Raising a lower bound a few Pauli strings at a time: one C–H σ bond and one Ge–C σ bond of germene with its C–H4 bond stretched to 1.65 Å, in a state of higher spin

Germene (CH₄Ge, SMILES C=[GeH2]), with its C–H4 bond stretched from 1.08 to 1.65 Å. Bond lengths in Å: C–Ge 1.80. We keep 4 electrons in 4 localized RHF/def2-SVP orbitals, and freeze the other 38. Filled in the mean field: 1 = σ(C–Ge), 2 = σ(C–H4). Empty: 3 = σ*(C–H4), 4 = σ*(C–Ge).

Here we take a higher spin than the mean field has, and keep the same orbitals and geometry.

With 3 up and 1 down electron there are 16 determinants, which fit in 4 qubits. Qubits 1 and 2 say which orbital has no up electron, as 00, 10, 01 or 11 for orbitals 1 to 4, and qubits 3 and 4 say which holds the down electron. In Pauli strings, with rounded coefficients in millihartree and without its constant or any very small terms, H is defined as this sum:
−56 X1 + 111 Z1 + 7 X2 + 298 Z2 − 55 X3 − 95 Z3 − 10 X4 − 283 Z4 + 11 X1X2 − 2 X1Z2 + 16 Y1Y2 + 2 Z1X2 + 16 X1X3 − 7 Z1Z3 + 13 X1X4 − 2 Z1Z4 − 13 X2X3 − 2 Z2Z3 − 13 X2X4 − 7 Z2Z4 − 17 X3X4 − 5 X3Z4 − 28 Y3Y4 − 5 Z3X4 − 25 Z3Z4 + 9 X1X2Z3 + 2 X1Z2X3 + 2 X1X2Z4 + 2 X1X3Z4 − 2 X1Y3Y4 + 5 X1Z3X4 − 12 X1Z3Z4 − 2 Y1Y2X3 − 3 Y1Y2Z3 + 3 Y1Y2X4 − 5 Z1X2X3 + 12 Z1Z2X3 − 6 Z1Z2Z3 − 3 Z1X2X4 + 2 Z1Z2X4 − 5 Z1Z2Z4 − 9 Z1X3X4 + 3 Z1Y3Y4 − 6 Z1Z3Z4 − 3 X2Y3Y4 − 3 X2Z3X4 + 2 X2Z3Z4 − 2 Z2X3X4 − 5 Z2Z3Z4 + 87 X1X2X3X4 + 7 X1X2X3Z4 + 14 X1X2Y3Y4 + 4 X1X2Z3X4 + 25 X1X2Z3Z4 + 7 X1Z2X3X4 + 4 X1Z2X3Z4 + 3 X1Z2Z3X4 − 9 X1Z2Z3Z4 + 14 Y1Y2X3X4 + 42 Y1Y2Y3Y4 − 3 Y1Y2Z3X4 + 27 Y1Y2Z3Z4 − 4 Z1X2X3X4 − 3 Z1X2X3Z4 + 3 Z1X2Y3Y4 − 5 Z1X2Z3X4 + 13 Z1X2Z3Z4 − 25 Z1Z2X3X4 + 9 Z1Z2X3Z4 − 27 Z1Z2Y3Y4 + 13 Z1Z2Z3X4 − 87 Z1Z2Z3Z4

E₀ is the lowest eigenvalue of this H. Its energy is linear in the moments, the expectation values of Pauli strings. As H is real, we can take the state to be real, so that strings with an odd number of Y's have moment zero. Minimizing ⟨H⟩ over all values of the moments that meet a chosen set of necessary conditions is a semidefinite program, and gives a lower bound (the moment or sum-of-squares hierarchy, or bootstrap).

The conditions that we impose are:
- Box bounds: every moment is within ±1.
- The square O†O has ⟨O†O⟩ ≥ 0 for every real combination O of the operators in a chosen basis, so that their moment matrix ⟨A†B⟩ is positive semidefinite. The basis can hold 1 and any string on one or two qubits, times i if it has an odd number of Y's. Products follow from X² = Y² = Z² = 1, XY = iZ, YZ = iX and ZX = iY. A moment enters the program when it first appears in H or in a condition, so a larger basis can bring new unknowns. So we test a candidate on the known part of its matrix, leaving out the operators whose products with it are new moments.

This H is small enough to diagonalize, so we do that first. To make a trial state, we take the main kets of the exact lowest state, and optimize and round their amplitudes. This trial state, which we don't normalize, gives an upper bound. Its kets give the qubits in order, with Z = 1 on 0 and Z = −1 on 1.
ψ = 200|1100⟩ + 27|0100⟩ + 18|1110⟩ − 13|0011⟩ − 7|1111⟩ − 3|0101⟩ − 3|1011⟩ − 2|0000⟩ − |0010⟩ − |0001⟩
Its energy is U ≈ −900.096. By the gap we mean U minus the lower bound, and by a gain or loss a rise or fall of the lower bound. We also use E₀ to judge our progress and decide when to stop.

We start with these operators in the basis:
Basis: 1, X1, Z1, X2, Z2, X3, Z3, X4, Z4
The bound is then −1484.

At each step we look for single operators or small groups that would rule out the current minimizer, and shortlist them, mainly by cheap estimates that use ψ. We try each candidate by solving again, and keep the one that raises the bound most per operator. Those that we show or work through are picked afterwards: the winner, and a sample that favours large gains and violations. Choices are made before rounding, and ties or very near ties are broken arbitrarily. Gains, losses and computed bounds follow from the rounded gaps, so a very small gain or loss shows as zero. Moments, matrix entries, weights and other diagnostics are each rounded from unrounded values, so they can disagree in the last digits, or show as zero when small. Numbers are computed in floating point unless they are called proved. Proved bounds are rounded outwards, and the windows between them come from the printed numbers. By the minimizer we mean the optimal moments, taken near their analytic centre if they aren't unique.

The dual solution is a certificate: it writes ⟨H⟩ as the bound plus nonnegative terms, such as weighted squares. A term's slack is its value in ψ, so the slacks add up to the gap and show where the bound, or ψ, falls short. In a tight certificate, an operator's square can therefore have a large weight only if the operator nearly annihilates ψ. A certificate's split into squares isn't unique, so squares that we quote in different places can come from different splits.

Step 1. The gap is 584. We try 50 candidates, and show 13.
Terms with most slack, taking at most one from each block: 87(1 + ⟨X1X2X3X4⟩) has 76; 42(1 + ⟨Y1Y2Y3Y4⟩) has 37.
(a) The minimizer has ⟨X3X4⟩ = 0.96 (−0.07 in ψ; coefficient −17 in ⟨H⟩, counting every term with this moment), ⟨Y3Y4⟩ = 1 (0.07 in ψ; coefficient −28 in ⟨H⟩) and ⟨Z3Z4⟩ = 0.96. For O = X3 − X4 − iZ3Y4,
⟨O†O⟩ = 3 − 2⟨X3X4⟩ − 2⟨Y3Y4⟩ − 2⟨Z3Z4⟩ = 3.00 − 1.92 − 2.00 − 1.92 = −2.84, against 1.0 in ψ.
Adding iZ3Y4 would constrain ⟨Y3Y4⟩, whose box-bound term has slack 26. It gains 56.
(b) The minimizer has ⟨Z1X2X3⟩ = 1 (0.00 in ψ; coefficient −5 in ⟨H⟩), ⟨X2X3⟩ = 0.94 (0.00 in ψ; coefficient −13 in ⟨H⟩) and ⟨Z1⟩ = −0.94. For O = Z1 − X2X3 + 1,
⟨O†O⟩ = 3 − 2⟨Z1X2X3⟩ + 2⟨Z1⟩ − 2⟨X2X3⟩ = 3.00 − 2.00 − 1.88 − 1.88 = −2.76, against 1.1 in ψ.
Adding X2X3 would bring in the new moments ⟨X1X2X3⟩, ⟨X2X3X4⟩ and ⟨X2X3Z4⟩, and constrain ⟨Z1X2X3⟩, whose box-bound term has slack 5. It gains 32.
Gains from other candidates: iY2 → 34; Z1Z2, X3X4 and Z3Z4 → 151; iY1X3 → 26; Z1X3 → 55; Z2X3 → 49; iZ2Y4 → 32; iX3Y4 → 54; iY3X4 → 52; iY3Z4 → 56; iY3Z4 and iZ3Y4 → 73; Z3Z4 → 35.
We keep iZ3Y4. To see why iZ3Y4 and X4 go together, note that iZ3Y4|1100⟩ = −X4|1100⟩. So this ket of ψ is annihilated by iZ3Y4 + X4. Its square averages to 0.032 in ψ, against 1.0 for iZ3Y4 alone. The new certificate has iZ3Y4 in the square of X4 + 0.95 iZ3Y4 − 0.77 Z3 − 0.52 X3 + …, with weight 28, and its cross terms with iZ3Y4 supply all of the coefficient −28 of ⟨Y3Y4⟩ in ⟨H⟩.

Step 2. The gap is 528. We try 50 candidates, and show 11.
(a) The minimizer has ⟨Z1Z3Z4⟩ = 1 (−0.94 in ψ), ⟨Y1Y2Z3Z4⟩ = −1 (0.01 in ψ; coefficient 27 in ⟨H⟩), ⟨X1X2⟩ = −0.94 (−0.02 in ψ; coefficient 11 in ⟨H⟩), ⟨Z2⟩ = −1.00 and ⟨Z1Z2Z3Z4⟩ = 1. For O = Z1Z2 − Z3Z4 + 0.8 Z1 − 0.8 Y1Y2,
⟨O†O⟩ = 3.28 − 2⟨Z1Z2Z3Z4⟩ + 1.6⟨Z2⟩ + 1.6⟨X1X2⟩ − 1.6⟨Z1Z3Z4⟩ + 1.6⟨Y1Y2Z3Z4⟩ = 3.28 − 2.00 − 1.60 − 1.50 − 1.60 − 1.60 = −5.02, against 1.3 in ψ.
Adding Y1Y2, Z1Z2 and Z3Z4 would bring in the new moment ⟨Y1Y2Z4⟩, and constrain ⟨Y1Y2Z3Z4⟩, ⟨Y1Y2⟩, ⟨Z1Z2X3⟩, ⟨Z1Z3Z4⟩ and 8 more, whose box-bound terms have slack 27 + 16 + 14 + 12 + 35 = 104. They gain 128, and separately they gain 24, 27 and 26.
(b) The minimizer has ⟨Z2Z3⟩ = −0.85. For O = X2 + 0.7 X1 − 0.7 iY2Z3,
⟨O†O⟩ = 1.98 + 1.4⟨X1X2⟩ + 1.4⟨Z2Z3⟩ = 1.98 − 1.32 − 1.19 = −0.53, against 0.58 in ψ.
Adding iY2Z3 would bring in the new moments ⟨Y2Y3⟩ and ⟨Y2Y4⟩. It gains 12.
Gains from other candidates: iX1Y2 → 35; iY1Z2 → 39; iZ1Y2 → 37; Z1Z2 → 27; X1Z4 → 14; Z1X4 → 28; Z2X3 → 37; Z2Z4 → 10; Z3Z4 → 26.
We keep Y1Y2, Z1Z2 and Z3Z4.

In tables, O combines the new operators, and perhaps some already in the basis, so that its square has a negative average at the minimizer.

Step 3. The gap is 400. We try 50 candidates, and show 6.
Terms with most slack: 87(1 + ⟨X1X2X3X4⟩) has 76; 42(1 + ⟨Y1Y2Y3Y4⟩) has 37.
The off-diagonal moments that lower the minimizer's energy most, relative to ψ, are ⟨X1X2X3X4⟩ = −1 (−0.13 in ψ; coefficient 87 in ⟨H⟩), ⟨Y1Y2Y3Y4⟩ = −1 (−0.12 in ψ; coefficient 42 in ⟨H⟩), ⟨Z1Z2X3X4⟩ = 1 (−0.07 in ψ; coefficient −25 in ⟨H⟩) and ⟨Z1Z2Y3Y4⟩ = 1 (0.07 in ψ; coefficient −27 in ⟨H⟩).
The minimizer has ⟨X1X2Z3⟩ = −1 (−0.02 in ψ; coefficient 9 in ⟨H⟩), ⟨Y1Y2Z3⟩ = −0.39 (0.02 in ψ; coefficient −3 in ⟨H⟩) and ⟨Z1Z2⟩ = 0.95. For O = X1X2 + 0.8 Z3 + 0.8 Y1Y2,
⟨O†O⟩ = 2.28 + 1.6⟨X1X2Z3⟩ − 1.6⟨Z1Z2⟩ + 1.28⟨Y1Y2Z3⟩ = 2.28 − 1.60 − 1.52 − 0.50 = −1.34, against 0.73 in ψ.
Adding X1X2 would bring in the new moments ⟨X1X2X3⟩ and ⟨X1X2X4⟩, and constrain ⟨X1X2Z3Z4⟩, ⟨X1X2Z3⟩ and ⟨X1X2Z4⟩, whose box-bound terms have slack 25 + 9 + 2 = 36. It gains 38.
Other candidates:
add | O | ⟨O†O⟩ | in ψ | gain
X1X2, X3X4, Y3Y4 | X1X2 + Y1Y2 + X3X4 + Y3Y4 | −7.7 | 0.10 | 176
Z1X2 | Z1X2 + 0.9 X2 − 0.9 X3 | −2.1 | 0.90 | 27
X1X4 | Z3 + 0.7 X1X4 − 0.7 Z3Z4 | −0.82 | 0.56 | 7
X3X4 | Z1 + Z1Z2 − X3X4 | −3.0 | 1.0 | 46
Z3X4 | Z3X4 + 0.6 X1 − 0.6 X2 − 0.6 Y1Y2 | −1.6 | 2.1 | 27
We keep X1X2, X3X4 and Y3Y4.

Step 4. The gap is 224.2. We try 50 candidates, and show 10.
Off the diagonal, the energy is lowered most by ⟨X1X2X3X4⟩ = −0.99 (−0.13 in ψ; coefficient 87 in ⟨H⟩), ⟨Y1Y2Y3Y4⟩ = −0.96 (−0.12 in ψ; coefficient 42 in ⟨H⟩), ⟨Z1Z2Z3X4⟩ = −1 (0.01 in ψ; coefficient 13 in ⟨H⟩) and ⟨Z1X2Z3Z4⟩ = −1 (0.00 in ψ; coefficient 13 in ⟨H⟩).
The minimizer has ⟨Z1X2X3⟩ = 1 (0.00 in ψ; coefficient −5 in ⟨H⟩), ⟨X2X3⟩ = 0.80 (0.00 in ψ; coefficient −13 in ⟨H⟩) and ⟨Z1⟩ = −0.96. For O = Z1 − 0.9 X2X3 + 0.9,
⟨O†O⟩ = 2.62 − 1.8⟨Z1X2X3⟩ + 1.8⟨Z1⟩ − 1.62⟨X2X3⟩ = 2.62 − 1.80 − 1.73 − 1.30 = −2.21, against 0.90 in ψ.
Adding X2X3 would bring in the new moment ⟨X2X3Z4⟩, and constrain ⟨Z1X2X3⟩, whose box-bound term has slack 5. It gains 17.0.
Other candidates:
add | O | ⟨O†O⟩ | in ψ | gain
iX1Y2 | X1X2 − 0.7 iX1Y2 + 0.7 X3X4 | −0.80 | 0.41 | 84.0
Z1X2 | Z1X2 + 0.9 X2 − 0.9 X3 | −2.2 | 0.90 | 32.9
Z1Z3 | Z1 − 0.9 Z1Z3 + 0.7 Y3Y4 − 0.6 X1X2 + 0.3 X3 | −0.21 | 0.69 | 6.6
iY1X4 | X1X2 + 0.7 iY1X4 + 0.7 X3X4 | −0.80 | 1.8 | 3.0
Z1Z4 | Z1 − 0.9 Z1Z4 + 0.8 Y3Y4 − 0.7 X1X2 | −0.15 | 0.91 | 2.1
iX2Y3 | X3X4 + 0.7 X1X2 + 0.7 iX2Y3 | −0.80 | 1.8 | 8.2
iX3Y4 | X3X4 + 0.7 X1X2 + 0.7 iX3Y4 | −0.80 | 0.41 | 85.0
iY3X4 | X3X4 + 0.7 X1X2 + 0.7 iY3X4 | −0.77 | 0.44 | 75.6
Z3X4 | Z3X4 + 0.7 X1X2 − 0.6 X2 + 0.6 Z1Z2 | −1.9 | 2.0 | 28.0
We keep iX3Y4. Note that iX3Y4|1100⟩ = −X3X4|1100⟩. So this ket of ψ is annihilated by iX3Y4 + X3X4. Its square averages to 0.023 in ψ, against 1.0 for iX3Y4 alone. The new certificate has iX3Y4 in the square of iX3Y4 + 0.71 X3X4 − 0.33 Y3Y4 + 0.2 X1X2 + …, with weight 176.

Step 5. The gap is 139.2. We try 50 candidates, and show 11.
Terms with most slack: the square of Z1Z2 + 0.68 X3 + 0.65 X4 − 0.92 + … with weight 20 has 18; 13(1 + ⟨Z1Z2Z3X4⟩) has 13.
(a) The minimizer has ⟨Z1X2X3⟩ = 1 (0.00 in ψ; coefficient −5 in ⟨H⟩), ⟨X2X3⟩ = 0.83 (0.00 in ψ; coefficient −13 in ⟨H⟩) and ⟨Z1⟩ = −0.93. For O = X3 − Z1X2 − 0.9 X2,
⟨O†O⟩ = 2.81 − 2⟨Z1X2X3⟩ − 1.8⟨X2X3⟩ + 1.8⟨Z1⟩ = 2.81 − 2.00 − 1.49 − 1.67 = −2.35, against 1.1 in ψ.
Adding Z1X2 would bring in the new moments ⟨Z1X2Z3⟩ and ⟨Z1X2Z4⟩, and constrain ⟨Z1X2Z3Z4⟩, ⟨Z1X2X3⟩, ⟨Z1X2X3X4⟩, ⟨Z1X2X4⟩ and ⟨Z1X2Y3Y4⟩, whose box-bound terms have slack 13 + 5 + 4 + 3 + 3 = 28. It gains 34.1.
(b) The minimizer has ⟨X1Z2Z3Z4⟩ = 1 (−0.26 in ψ; coefficient −9 in ⟨H⟩), ⟨X1Z2X3⟩ = −1 (−0.02 in ψ; coefficient 2 in ⟨H⟩), ⟨Z2⟩ = −1.00, ⟨X1X3⟩ = −0.37 and ⟨X1Z3Z4⟩ = 0.27. For O = X1Z2 + 0.7 X1 + 0.6 X3 − 0.6 Z3Z4,
⟨O†O⟩ = 2.21 + 1.4⟨Z2⟩ + 1.2⟨X1Z2X3⟩ − 1.2⟨X1Z2Z3Z4⟩ + 0.84⟨X1X3⟩ − 0.84⟨X1Z3Z4⟩ = 2.21 − 1.40 − 1.20 − 1.20 − 0.31 − 0.23 = −2.13, against 0.90 in ψ.
Adding X1Z2 would bring in 4 new moments, and constrain ⟨X1Z2Z3Z4⟩, ⟨X1Z2X3X4⟩ and ⟨X1Z2X3⟩, whose box-bound terms have slack 11 + 7 + 2 = 20. It gains 20.8.
Gains from other candidates: iY1 → 4.3; iX1Y2 → 7.0; X1Z2, Z1X2 and Z3X4 → 91.9; iZ1Y3 → 4.2; X1X4 → 9.5; X2X3 → 15.9; iZ2Y3 → 1.7; iY2X4 → 3.0; Z3X4 → 28.2.
We keep Z1X2.

Step 6. The gap is 105.1. We try 50 candidates, and show 9.
(a) The minimizer has ⟨Z1X2Z3X4⟩ = 1 (0.00 in ψ; coefficient −5 in ⟨H⟩), ⟨X2Z3X4⟩ = 1 (0.00 in ψ; coefficient −3 in ⟨H⟩) and ⟨Z1⟩ = −0.95. For O = X2 + Z1X2 − Z3X4,
⟨O†O⟩ = 3 + 2⟨Z1⟩ − 2⟨X2Z3X4⟩ − 2⟨Z1X2Z3X4⟩ = 3.00 − 1.90 − 2.00 − 2.00 = −2.90, against 1.1 in ψ.
Adding Z3X4 would bring in the new moments ⟨Z1Z3X4⟩ and ⟨Z2Z3X4⟩, and constrain ⟨Z1Z2Z3X4⟩, ⟨Z1X2Z3X4⟩, ⟨X1Z3X4⟩, ⟨X1X2Z3X4⟩ and 2 more, whose box-bound terms have slack 13 + 5 + 5 + 4 + 6 = 33. It gains 33.2.
(b) The minimizer has ⟨X1X3Z4⟩ = −1 (0.02 in ψ; coefficient 2 in ⟨H⟩), ⟨X1Z2X3⟩ = −1 (−0.02 in ψ; coefficient 2 in ⟨H⟩) and ⟨Z2Z4⟩ = −0.95. For O = Z2 + Z4 + X1X3,
⟨O†O⟩ = 3 + 2⟨Z2Z4⟩ + 2⟨X1Z2X3⟩ + 2⟨X1X3Z4⟩ = 3.00 − 1.90 − 2.00 − 2.00 = −2.90, against 1.0 in ψ.
Adding X1X3 would constrain ⟨X1X3Z4⟩ and ⟨X1Z2X3⟩, whose box-bound terms have slack 2 + 2 = 4. It gains 8.9.
Gains from other candidates: iY2 → 2.5; iY1X2 → 6.7; iY1Z2 → 4.5; iY2X3 → 2.9; iY2Z4 → 1.1; X3Z4 → 21.7; iY3Z4 → 8.2.
We keep Z3X4. Note that Z3X4|1100⟩ = X4|1100⟩. So this ket of ψ is annihilated by Z3X4 − X4. Its square averages to 0.053 in ψ, against 1.0 for Z3X4 alone. The new certificate has Z3X4 in the square of iX3Y4 − 0.66 Y3Y4 + 0.65 Z3X4 + 0.64 Z1Z2 − 0.32 X4 + …, with weight 16, and its cross terms with Z3X4 supply all of the coefficient 13 of ⟨Z1Z2Z3X4⟩ in ⟨H⟩.

Step 7. The gap is 71.9. We try 49 candidates, and show 9.
Terms with most slack: the square of Z1Z2 + 0.72 X1 + 0.66 X4 − 1.39 + … with weight 20 has 13; 9.0(1 − ⟨X1Z2Z3Z4⟩) has 11.
(a) The minimizer has ⟨X1Z2Z3Z4⟩ = 1 (−0.26 in ψ; coefficient −9 in ⟨H⟩), ⟨X1Z2X3⟩ = −1 (−0.02 in ψ; coefficient 2 in ⟨H⟩), ⟨X1X3⟩ = −0.61 (0.02 in ψ; coefficient 16 in ⟨H⟩), ⟨Z2⟩ = −1.00 and ⟨X1Z3Z4⟩ = 0.30. For O = X1Z2 + 0.8 X1 + 0.7 X3 − 0.6 Z3Z4,
⟨O†O⟩ = 2.49 + 1.6⟨Z2⟩ + 1.4⟨X1Z2X3⟩ − 1.2⟨X1Z2Z3Z4⟩ + 1.12⟨X1X3⟩ − 0.96⟨X1Z3Z4⟩ = 2.49 − 1.60 − 1.40 − 1.20 − 0.68 − 0.29 = −2.68, against 1.0 in ψ.
Adding X1Z2 would bring in 4 new moments, and constrain ⟨X1Z2Z3Z4⟩, ⟨X1Z2X3X4⟩, ⟨X1Z2Z3X4⟩ and ⟨X1Z2X3⟩, whose box-bound terms have slack 11 + 7 + 3 + 2 = 23. It gains 24.6.
(b) The minimizer has ⟨X1Z3⟩ = 0.356 (0.26 in ψ; coefficient 0 in ⟨H⟩) and ⟨Z1Z2⟩ = 0.946. For O = Z1 − 0.9 Z2 − 0.4 iY1Z3,
⟨O†O⟩ = 1.97 − 1.8⟨Z1Z2⟩ − 0.8⟨X1Z3⟩ = 1.9700 − 1.7028 − 0.2848 = −0.0176, against 0.027 in ψ.
Adding iY1Z3 would bring in 5 new moments. It gains 0.8.
Gains from other candidates: iY1 → 3.7; iX1Y2 → 7.2; iX1Y3 → 3.7; X1Z3 and Z2Z4 → 13.9; iZ1Y3 → 0.8; X2Z4 → 0.9; X3Z4 → 22.3.
We keep X1Z2. Note that X1Z2|1100⟩ = −X1|1100⟩. So this ket of ψ is annihilated by X1Z2 + X1. Its square averages to 0.018 in ψ, against 1.0 for X1Z2 alone. The new certificate has X1Z2 in the square of X1 + 0.74 Z1Z2 + 0.63 X1Z2 − 0.43 Z3Z4 + …, with weight 16, and its cross terms with X1Z2 supply all of the coefficient −9 of ⟨X1Z2Z3Z4⟩ in ⟨H⟩.

Step 8. The gap is 47.3. We try 48 candidates, and show 6.
Terms with most slack: the square of Z1Z2 + 0.84 X1 − 0.72 X3X4 − 1.38 + … with weight 17 has 11; 9.0(1 + ⟨Z1Z2X3Z4⟩) has 11; 7.0(1 + ⟨X1X2X3Z4⟩) has 7.
Off the diagonal, the energy is lowered most by ⟨Z1Z2X3Z4⟩ = −1 (0.17 in ψ; coefficient 9 in ⟨H⟩), ⟨X2X3⟩ = 0.75 (0.00 in ψ; coefficient −13 in ⟨H⟩) and ⟨X1X2X3X4⟩ = −0.24 (−0.13 in ψ; coefficient 87 in ⟨H⟩).
add | O | ⟨O†O⟩ | in ψ | gain
X1X3 | Z4 − 0.7 Z3 + 0.7 X1X3 | −0.73 | 0.63 | 4.9
X1X4 | iX3Y4 − 0.7 X1X4 − 0.7 Y3Y4 | −0.69 | 0.65 | 3.2
Z1X4 | Z1X2 + 0.8 X2 − 0.6 Z1X4 − 0.6 Z3X4 + 0.3 Y1Y2 | −0.041 | 0.090 | 1.0
X2Z3 | X2Z3 + 0.8 X3 − 0.7 X2 + 0.7 Z1X2 | −0.69 | 0.87 | 3.1
iX2Y4 | iX3Y4 − 0.8 Y3Y4 − 0.6 iX2Y4 | −0.35 | 0.44 | 2.2
X3Z4 | X1 + X1Z2 + X3Z4 | −3.0 | 1.0 | 27.8
We keep X3Z4. Note that X3Z4|1100⟩ = X3|1100⟩. So this ket of ψ is annihilated by X3Z4 − X3. Its square averages to 0.023 in ψ, against 1.0 for X3Z4 alone. The new certificate has X3Z4 in the square of X3X4 + 0.86 iX3Y4 − 0.84 X3 + 0.74 X3Z4 + 0.39 Z1Z2 + …, with weight 16, and its cross terms with X3Z4 supply all of the coefficient 9 of ⟨Z1Z2X3Z4⟩ in ⟨H⟩.

Step 9. The gap is 19.50. We try 47 candidates, and show 9.
(a) The minimizer has ⟨Z1X3Z4⟩ = −0.03 (−0.17 in ψ; coefficient 0 in ⟨H⟩), ⟨X3Z4⟩ = 0.26 (0.17 in ψ; coefficient −5 in ⟨H⟩), ⟨Z1Z3Z4⟩ = −0.98 (−0.94 in ψ) and ⟨Z3Z4⟩ = 0.93. For O = Z3X4 − 0.9 iZ1Y4 − 0.8 Y3Y4 − 0.7 X3X4,
⟨O†O⟩ = 2.94 + 1.8⟨Z1Z3Z4⟩ − 1.6⟨X3Z4⟩ − 1.26⟨Z1X3Z4⟩ − 1.12⟨Z3Z4⟩ = 2.94 − 1.76 − 0.42 + 0.04 − 1.04 = −0.24, against 0.087 in ψ.
Adding iZ1Y4 would bring in 4 new moments. It gains 1.03.
(b) The minimizer has ⟨X1X2X3X4⟩ = −0.27 (−0.13 in ψ; coefficient 87 in ⟨H⟩) and ⟨Z2⟩ = −0.997. For O = X1X2 − iX1Y2 + 0.3 X3X4,
⟨O†O⟩ = 2.09 + 2⟨Z2⟩ + 0.6⟨X1X2X3X4⟩ = 2.090 − 1.994 − 0.162 = −0.066, against 0.030 in ψ.
Adding iX1Y2 would bring in the new moments ⟨X1Y2X3Y4⟩ and ⟨X1Y2Z3Y4⟩. It gains 6.88.
Gains from other candidates: iY3 → 6.01; iY1X2 → 5.60; iX1Y4 → 0.57; X2X3 → 2.98; X2Z3 → 1.34; Z2X3 → 1.23; iZ2Y3 → 3.46.
We keep iX1Y2. The new certificate has iX1Y2 in the square of iX1Y2 − 0.76 X1X2 + 0.26 Y1Y2 − 0.21 X1Z2 + …, with weight 158.

Step 10. The gap is 12.62. We try 46 candidates, and show 9.
Terms with most slack: the square of Z1Z2 + 0.58 X1 − 0.45 X2 − 1 + … with weight 37 has 8.0.
(a) The minimizer has ⟨Z1Z2X3Z4⟩ = 0.02 (0.17 in ψ; coefficient 9 in ⟨H⟩), ⟨X3Z4⟩ = 0.26 (0.17 in ψ; coefficient −5 in ⟨H⟩), ⟨Z1Z2Z3Z4⟩ = 0.99 (0.95 in ψ) and ⟨Z3Z4⟩ = 0.92. For O = Z3Z4 − 0.9 Z1Z2 − 0.8 iY3 − 0.7 X3Z4,
⟨O†O⟩ = 2.94 − 1.8⟨Z1Z2Z3Z4⟩ − 1.6⟨X3Z4⟩ + 1.26⟨Z1Z2X3Z4⟩ − 1.12⟨Z3Z4⟩ = 2.94 − 1.78 − 0.42 + 0.03 − 1.03 = −0.26, against 0.072 in ψ.
Adding iY3 would bring in the new moment ⟨X1Y2Y3⟩. It gains 6.55.
(b) The minimizer has ⟨X2X3⟩ = 0.35 (0.00 in ψ; coefficient −13 in ⟨H⟩) and ⟨Z2⟩ = −0.985. For O = Z2 − 0.4 X2X3 + 1.1,
⟨O†O⟩ = 2.37 + 2.2⟨Z2⟩ − 0.88⟨X2X3⟩ = 2.370 − 2.167 − 0.308 = −0.105, against 0.19 in ψ.
Adding X2X3 gains 1.87.
Gains from other candidates: iY2 → 1.72; Z1X3 → 2.21; Z1Z3 → 1.66; Z1X4 → 0.98; Z1Z4 → 0.41; Z2Z4 → 0.18; iY3Z4 → 6.40.
We keep iY3.

Step 11. The gap is 6.07. We try 45 candidates, and show 7.
add | O | ⟨O†O⟩ | in ψ | gain
iY1 | Z1Z2 + 0.8 iY1 − 0.8 Z3Z4 + 0.6 X1Z2 | −0.25 | 0.031 | 2.95
iY1Z2 | Z1Z2 − 0.9 iY1Z2 − 0.8 Z3Z4 − 0.6 X1 | −0.27 | 0.030 | 3.14
X1Z3 | X1 − Z4 − X1Z3 + Z3Z4 | −0.51 | 0.12 | 1.90
Z1Z3 | Z1Z3 − 0.6 Z2 + 0.5 Z4 − 0.4 X1 − 0.2 X3 | −0.093 | 0.041 | 1.56
iY1X4 | X1X2 − iX1Y2 − 0.12 iY1X4 − 0.1 iX3Y4 | −0.010 | 0.016 | 0.28
X2Z3 | Z1X2 − X3X4 − iX3Y4 + 0.9 X2Z3 + 0.5 Y1Y2 | −0.35 | 0.058 | 2.01
Z2Z3 | Z1 − Z3 + Z1Z2 − Z2Z3 | −0.076 | 0.066 | 0.29
We keep iY1Z2. The new certificate has iY1Z2 in the square of iY1Z2 − 0.83 Z1Z2 + 0.69 X1 + 0.52 Z3Z4 + …, with weight 17, and its cross terms with iY1Z2 supply −29 of the coefficient −56 of ⟨X1⟩ in ⟨H⟩.

Step 12. The gap is 2.934. We try 44 candidates, and show 9.
Off the diagonal, the energy is lowered most by ⟨Y1Y2Y3Y4⟩ = −0.17 (−0.12 in ψ; coefficient 42 in ⟨H⟩), ⟨X1X2X3X4⟩ = −0.150 (−0.130 in ψ; coefficient 87 in ⟨H⟩) and ⟨X2X3⟩ = 0.12 (0.00 in ψ; coefficient −13 in ⟨H⟩).
add | O | ⟨O†O⟩ | in ψ | gain
iY2 | X2 − iY2 − 0.9 X4 + 0.9 Z3X4 + 0.2 X3X4 | −0.14 | 0.029 | 1.375
iZ1Y2 | Z1X2 + 0.9 X4 − 0.9 iZ1Y2 − 0.9 Z3X4 − 0.2 X3X4 | −0.17 | 0.051 | 1.465
X1Z4 | X1X2 − iX1Y2 + 0.6 X1 − 0.6 X1Z4 + 0.2 X3X4 | −0.014 | 0.014 | 0.221
iY1X4 | X1X2 − iX1Y2 − 0.15 iX3Y4 − 0.1 iY1X4 | −0.0045 | 0.011 | 0.270
Z1X4 | Z3 − Z4 − Z3Z4 + 0.6 Z1X4 + 0.52 X4 + 1 | −0.012 | 0.021 | 0.289
X2X3, iY2X3 | X2X3 − iY2X3 + 0.9 Z4 − 1 | −0.12 | 0.042 | 1.262
X2Z3 | X2 − X4 − X2Z3 + Z3X4 | −0.23 | 0.13 | 1.041
iX2Y4 | X3X4 + iX3Y4 + 0.15 iX1Y2 − 0.1 iX2Y4 + 0.06 Z4 | −0.0055 | 0.011 | 0.385
X2Z4 | X2 − X3 − X2Z4 + X3Z4 | −0.28 | 0.031 | 1.046
We keep iZ1Y2.

Step 13. The gap is 1.469. We try 45 candidates, and show 6.
Terms with most slack: the square of Z1Z2 + 0.62 iX1Y2 − 0.58 X1X2 + 1.08 + … with weight 12 has 0.61.
Off the diagonal, the energy is lowered most by ⟨X1X2X3X4⟩ = −0.146 (−0.130 in ψ; coefficient 87 in ⟨H⟩), ⟨X2X3⟩ = 0.08 (0.00 in ψ; coefficient −13 in ⟨H⟩), ⟨Y1Y2Y3Y4⟩ = −0.139 (−0.120 in ψ; coefficient 42 in ⟨H⟩) and ⟨X1X4⟩ = −0.09 (−0.03 in ψ; coefficient 13 in ⟨H⟩).
add | O | ⟨O†O⟩ | in ψ | gain
X1X3 | iX1Y2 − 0.9 X1X2 + 0.9 iX3Y4 + 0.8 X3X4 + 0.1 X1X3 | −0.013 | 0.0086 | 0.348
iX1Y3 | X3X4 + iX3Y4 + 0.15 X1X2 − 0.1 iX1Y3 + 0.07 Z3 | −0.0061 | 0.0054 | 0.299
Z1X3 | iX1Y2 + iX3Y4 + 0.9 X3X4 − 0.83 X1X2 + 0.4 X3 + 0.4 Z1X3 | −0.012 | 0.013 | 0.361
Z1X4, iZ1Y4 | Z1X4 + iZ1Y4 − Z3X4 − iZ3Y4 | −0.083 | 0.065 | 0.341
Z1Z4 | Z1 − Z3 − Z1Z4 + Z3Z4 | −0.083 | 0.065 | 0.335
X2X4 | iX1Y2 + Y1Y2 + 0.27 iZ1Y2 + 0.15 iX3Y4 + 0.1 X2X4 | −0.0031 | 0.0075 | 0.214
We keep Z1X3.

With 17 operators added, the bound is −901.204 and the gap is 1.108. We stop here to keep the program small.

Putting every allowed operator into the basis would leave a gap of 0.151.

To see which of the first 12 choices still matter, we take each out of the final basis in turn:
operators | gain when added | loss if removed now
iZ3Y4 | 56 | 2.93
Y1Y2, Z1Z2, Z3Z4 | 128 | 259.4
X1X2, X3X4, Y3Y4 | 176 | 270.2
iX3Y4 | 85.0 | 6.38
Z1X2 | 34.1 | 32.1
Z3X4 | 33.2 | 36.5
X1Z2 | 24.6 | 25.77
X3Z4 | 27.8 | 26.85
iX1Y2 | 6.88 | 6.47
iY3 | 6.55 | 4.05
iY1Z2 | 3.14 | 2.68
iZ1Y2 | 1.465 | 1.335

The sum-of-squares certificate for the conditions that we chose, rounded to rational numbers and verified in exact arithmetic, proves E₀ ≥ −901.205. These are some of its main squares:
weight | operator | slack
171 | iX1Y2 − 0.74 X1X2 + 0.28 Y1Y2 − 0.1 X3X4 + … | 0.10
169 | iX3Y4 + 0.76 X3X4 − 0.26 Y3Y4 − 0.11 iZ3Y4 + … | 0.09
55 | Z1Z2 − 0.8 Z3Z4 + 0.3 iY3 − 0.28 Y1Y2 + … | 0.20
32 | iZ3Y4 + 0.76 X4 + 0.33 iY3 − 0.31 + … | 0.23
14 | iY1Z2 + 0.85 X1 − 0.78 iZ1Y2 − 0.67 X2 + … | 0.09
12 | X3X4 + 0.97 Y1Y2 + 0.97 Y3Y4 + 0.96 X1X2 + … | 0.10

With the trial state, we have proved −901.205 ≤ E₀ ≤ −900.096, a window of 1.109. Our earlier diagonalization gave E₀ ≈ −900.248, so the lower bound is off by 0.957 and the upper by 0.152.